The Neumann gap of a polyomino of 25 squares

· · A B · · · ·
· · C D E · F ·
G · H I J K L M
N O P Q R S T ·
· · · U V W X ·
· · · Y · · · ·

With ∂ψ/∂n = 0 on the boundary of these 25 unit squares, the continuum −∇² has λ₁ = 0. Bound λ₂. How good are the upper bounds from its area and moments?

Bounds are rounded outwards (lower ones down, upper ones up). Widths and ratios come from the printed bounds.

Let m be the mean of ψ on a square. Over adjacent pairs, Σ(m − m′)² ≤ ∫|∇ψ|², and the variance within the squares is at most ∫|∇ψ|²/π². Adding the variances between and within them gives 1/λ₂ ≤ 1/a + 1/π², where a is the gap of the squares' graph Laplacian.

Dropping AC, CH, DI, PQ, QR, RS, ST, UV, VW and WX leaves a tree. Join every pair of squares by its path. By Cauchy–Schwarz, 25/a is at most the largest total length of the paths through one link.

link | smaller side | sizes | each side's summed distances to it | total length
IJ | GHINOPQUY | 9, 16 | 21, 37 | 9×16 + 16×21 + 9×37 = 813
JK | FKLMSTWX | 8, 17 | 13, 46 | 8×17 + 17×13 + 8×46 = 725
HI | GHNOP | 5, 20 | 10, 59 | 5×20 + 20×10 + 5×59 = 595
EJ | ABCDE | 5, 20 | 8, 54 | 5×20 + 20×8 + 5×54 = 530
KL | FLMTX | 5, 20 | 5, 66 | 5×20 + 20×5 + 5×66 = 530
HP | GNOP | 4, 21 | 6, 79 | 4×21 + 21×6 + 4×79 = 526
DE | ABCD | 4, 21 | 4, 74 | 4×21 + 21×4 + 4×74 = 464
OP | GNO | 3, 22 | 3, 100 | 3×22 + 22×3 + 3×100 = 432
IQ | QUY | 3, 22 | 3, 68 | 3×22 + 22×3 + 3×68 = 336
NO | GN | 2, 23 | 1, 122 | 2×23 + 23×1 + 2×122 = 313
BD | AB | 2, 23 | 1, 96 | 2×23 + 23×1 + 2×96 = 261
QU | UY | 2, 23 | 1, 90 | 2×23 + 23×1 + 2×90 = 249
LT | TX | 2, 23 | 1, 88 | 2×23 + 23×1 + 2×88 = 245
KS | SW | 2, 23 | 1, 73 | 2×23 + 23×1 + 2×73 = 215
JR | RV | 2, 23 | 1, 64 | 2×23 + 23×1 + 2×64 = 197
GN | G | 1, 24 | 0, 145 | 24 + 145 = 169
AB | A | 1, 24 | 0, 119 | 24 + 119 = 143
UY | Y | 1, 24 | 0, 113 | 24 + 113 = 137
TX | X | 1, 24 | 0, 111 | 24 + 111 = 135
CD | C | 1, 24 | 0, 98 | 24 + 98 = 122
SW | W | 1, 24 | 0, 96 | 24 + 96 = 120
FL | F | 1, 24 | 0, 90 | 24 + 90 = 114
LM | M | 1, 24 | 0, 90 | 24 + 90 = 114
RV | V | 1, 24 | 0, 87 | 24 + 87 = 111

So a ≥ 25/813 and λ₂ ≥ 0.0306. The full Laplacian has the diagonal (2, 2, 3, 4, 2, 1, 1, 3, 4, 4, 3, 4, 1, 2, 2, 3, 4, 4, 4, 3, 3, 3, 3, 2, 1). With 0.138 taken off it, the pivots are 1.86, 1.32, 2.11, 2.17, 1.40, 0.862, 0.862, 2.12, 2.31, 2.18, 2.40, 2.29, 0.425, 0.702, 0.437, −0.251, 12.0, 3.64, 2.99, 1.37, 2.77, 2.19, 1.78, 0.042, 0.033. Only P's is negative, so a > 0.138 and λ₂ ≥ 0.136. From above, try a bilinear ψ with these corner values:

  ·   ·   3   2   2   ·   ·   ·   ·
  ·   ·   3   2   1   0 −11 −11   ·
 23  23   4   3   0  −3  −9 −11 −12
 22  20   9   4  −1  −5  −8 −10 −12
 21  18  11   2  −2  −5  −8  −9   ·
  ·   ·   ·  −2  −2  −5  −8  −9   ·
  ·   ·   ·  −2  −2   ·   ·   ·   ·

Summed from A to Y, ∫|∇ψ|² = (6 + 4 + 12 + 28 + 52 + 16 + 34 + 124 + 100 + 88 + 132 + 30 + 16 + 52 + 502 + 310 + 136 + 76 + 54 + 16 + 64 + 54 + 54 + 6 + 0)/6 = 983/3, ∫ψ² = (228 + 112 + 330 + 94 + 34 + 3976 + 17440 + 958 + 130 + 226 + 1470 + 3264 + 4564 + 14788 + 7816 + 1672 + 88 + 418 + 1548 + 2764 + 64 + 468 + 1548 + 2604 + 144)/36 = 16687/9 and ∫ψ = −1. Without its mean, ψ gives λ₂ ≤ 0.177. On triangles of diameter h, Crouzeix–Raviart elements with Liu's correction, and conforming linear ones, give these lower and upper bounds:

h | edges | lower | upper | width/upper | time
1 | 166 | 0.146 | 0.178 | 18% | 10 ms
1/2 | 632 | 0.155 | 0.168 | 7.7% | 30 ms
1/4 | 2464 | 0.1588 | 0.1637 | 3.0% | 60 ms
1/8 | 9728 | 0.1603 | 0.1622 | 1.2% | 0.5 s (also bounding λ₃ to λ₆)

From the picture's lower left corner, the centroid is (203/50, 31/10), the variances of x and y are 26473/7500 and 101/60, and their covariance is −27/125. So x, less its mean, gives λ₂ ≤ 0.284, which is 1.8 times the table's 0.1622. The disc of equal area (Szegő–Weinberger) gives 1.8412²π/25 ≤ 0.427, or 2.6 times.